The order of the low levels of BeH₄⁶⁺ (centred square, R = 1.5 bohr)

Two electrons move in the continuum around fixed nuclei: H(1), H(2), H(3) and H(4) go round a square, at a distance R from Be at its centre, where R = 1.5. In atomic units Ĥ = h₁ + h₂ + 1/r₁₂, with h = −∇²/2 − 4/r_Be − 1/r_H(1) − 1/r_H(2) − 1/r_H(3) − 1/r_H(4). Energies omit the nuclear repulsion, 4·4/1.5 + 4·1/2.121 + 2·1/3 ≈ 13.219. The point group is D4h, with Be at (0, 0, 0) and H(1) at (1.50, 0, 0) and the others placed by symmetry. Levels are numbered 1¹A₁g, 2¹A₁g, … in each sector. How much of their order can be proved?

Bounds are rounded outwards (lower ones down, upper ones up). Gaps come from the printed numbers.

The states of h below −2.08 are counted by the eigenvalues above 1 of its Birman–Schwinger kernel. Expanding that in 1425 Sturmians, with a bound on the rest, shows that eigenvalue number 17 is at most 0.961, so there are only 16: 4×a₁g + 3×eu + 2×a₂u + b₁g + b₂g + eg. Gaussian orbitals |i⟩ approximate those, and b₁g + 2×a₂u + b₂g + 3×a₁g + eg + 2×eu more allow for correlation. Bounds on their residuals prove h ≥ Σ eᵢ|i⟩⟨i| − 2.08(1 − P), where P projects on all 29. These are the main ones used below, with their radius about the centre of charge, their mean inverse distance from each kind of centre (which shows where they sit) and their e:

orbital | √⟨r²⟩ | ⟨1/r_Be⟩ | ⟨1/r_H(1)⟩ | e
1a₁g | 0.433 | 4.00 | 0.67 | −10.668
1eu | 1.24 | 1.05 | 0.71 | −4.751
2a₁g | 1.42 | 1.12 | 0.69 | −4.587
1a₂u | 1.18 | 1.12 | 0.59 | −4.317
1b₁g | 1.7 | 0.68 | 0.77 | −3.517
1b₂g | 1.8 | 0.65 | 0.57 | −2.960
3a₁g | 1.8 | 0.71 | 0.55 | −2.855
1eg | 1.9 | 0.64 | 0.52 | −2.780

Without repulsion a configuration has its bare energy, the sum of its e. A state with an electron outside P is only known to lie above −10.668 − 2.08 = −12.748, a ceiling on every bound from these orbitals. Bazley's projection restores part of the repulsion: by Cauchy–Schwarz, 1/r₁₂ is at least the operator that is (Q r₁₂ Q)⁻¹ on a set Q of configurations and 0 elsewhere, so that replacement lowers every level. Here Q holds all 841 products, and the true Ĥ in the same space gives upper bounds (25 s). Each gap is relative to the level's distance below the one-electron ion at −10.667.

level | leading configuration (uncertified) | its bare energy | lower | upper | gap
1¹A₁g | (1a₁g)² 98% | −10.668 − 10.668 = −21.336 | −19.202 | −18.978 | 2.7%
1³Eu | 1a₁g 1eu 98% | −10.668 − 4.751 = −15.419 | −14.534 | −14.519 | 0.39%
1³A₁g | 1a₁g 2a₁g 98% | −10.668 − 4.587 = −15.255 | −14.476 | −14.462 | 0.37%
1¹Eu | 1a₁g 1eu 96% | −10.668 − 4.751 = −15.419 | −14.457 | −14.423 | 0.91%
2¹A₁g | 1a₁g 2a₁g 95% | −10.668 − 4.587 = −15.255 | −14.346 | −14.280 | 1.8%
1³A₂u | 1a₁g 1a₂u 97% | −10.668 − 4.317 = −14.985 | −14.055 | −14.039 | 0.47%
1¹A₂u | 1a₁g 1a₂u 95% | −10.668 − 4.317 = −14.985 | −13.962 | −13.927 | 1.1%
1³B₁g | 1a₁g 1b₁g over 99% | −10.668 − 3.517 = −14.185 | −13.547 | −13.524 | 0.81%
1¹B₁g | 1a₁g 1b₁g over 99% | −10.668 − 3.517 = −14.185 | −13.544 | −13.519 | 0.88%
1³B₂g | 1a₁g 1b₂g 99% | −10.668 − 2.960 = −13.628 | −13.025 | −13.001 | 1.0%
1¹B₂g | 1a₁g 1b₂g 99% | −10.668 − 2.960 = −13.628 | −13.022 | −12.997 | 1.1%
2³A₁g | 1a₁g 3a₁g 98% | −10.668 − 2.855 = −13.523 | −12.906 | −12.878 | 1.3%
3¹A₁g | 1a₁g 3a₁g 94% | −10.668 − 2.855 = −13.523 | −12.891 | −12.857 | 1.6%
1³Eg | 1a₁g 1eg over 99% | −10.668 − 2.780 = −13.448 | −12.859 | −12.833 | 1.2%
1¹Eg | 1a₁g 1eg 99% | −10.668 − 2.780 = −13.448 | −12.857 | −12.829 | 1.3%

The same calculation puts every other level at −12.773 or above, so exactly 6·1 + 2·2 + 5·3 + 2·6 = 37 states lie lower, counting each level's spin and spatial degeneracy. The proved order is 1¹A₁g < 1³Eu < 1³A₁g < 1¹Eu < 2¹A₁g < 1³A₂u < 1¹A₂u < {1³B₁g, 1¹B₁g} < {1³B₂g, 1¹B₂g} < {2³A₁g, 3¹A₁g, 1³Eg, 1¹Eg}, with chains of overlapping enclosures in braces. Within braces, 2³A₁g lies below 1³Eg and 1¹Eg. Repulsion puts 1³A₁g below 1¹Eu, although 1a₁g 2a₁g starts 0.164 above 1a₁g 1eu.

Separate Temple–Lehmann bounds with correlated Gaussians narrow 1¹A₁g to [−18.99127132, −18.99126639], 1³Eu to [−14.5216657, −14.5216016], 1³A₁g to [−14.4664448, −14.4663648] and 2¹A₁g to [−14.29451, −14.29397].

Where one configuration makes up at least half of both a triplet and a singlet of the same symmetry, the best of these enclosures test Hund's rule. The means are those of the pure configuration in each spin:

configuration | levels | ⟨r₁₂⟩ | ⟨1/r₁₂⟩ | singlet − triplet | lower level
1a₁g 1eu | 1³Eu, 1¹Eu | 1.25, 1.18 | 0.944, 1.09 | [0.0646016, 0.0986657] | triplet
1a₁g 2a₁g | 1³A₁g, 2¹A₁g | 1.40, 1.38 | 0.818, 1.03 | [0.1718548, 0.1724748] | triplet
1a₁g 1a₂u | 1³A₂u, 1¹A₂u | 1.20, 1.11 | 0.996, 1.17 | [0.077, 0.128] | triplet
1a₁g 1b₁g | 1³B₁g, 1¹B₁g | 1.67, 1.67 | 0.672, 0.681 | [−0.020, 0.028] | undecided
1a₁g 1b₂g | 1³B₂g, 1¹B₂g | 1.78, 1.77 | 0.644, 0.652 | [−0.021, 0.028] | undecided
1a₁g 3a₁g | 2³A₁g, 3¹A₁g | 1.76, 1.76 | 0.659, 0.694 | [−0.013, 0.049] | undecided
1a₁g 1eg | 1³Eg, 1¹Eg | 1.82, 1.82 | 0.631, 0.639 | [−0.024, 0.030] | undecided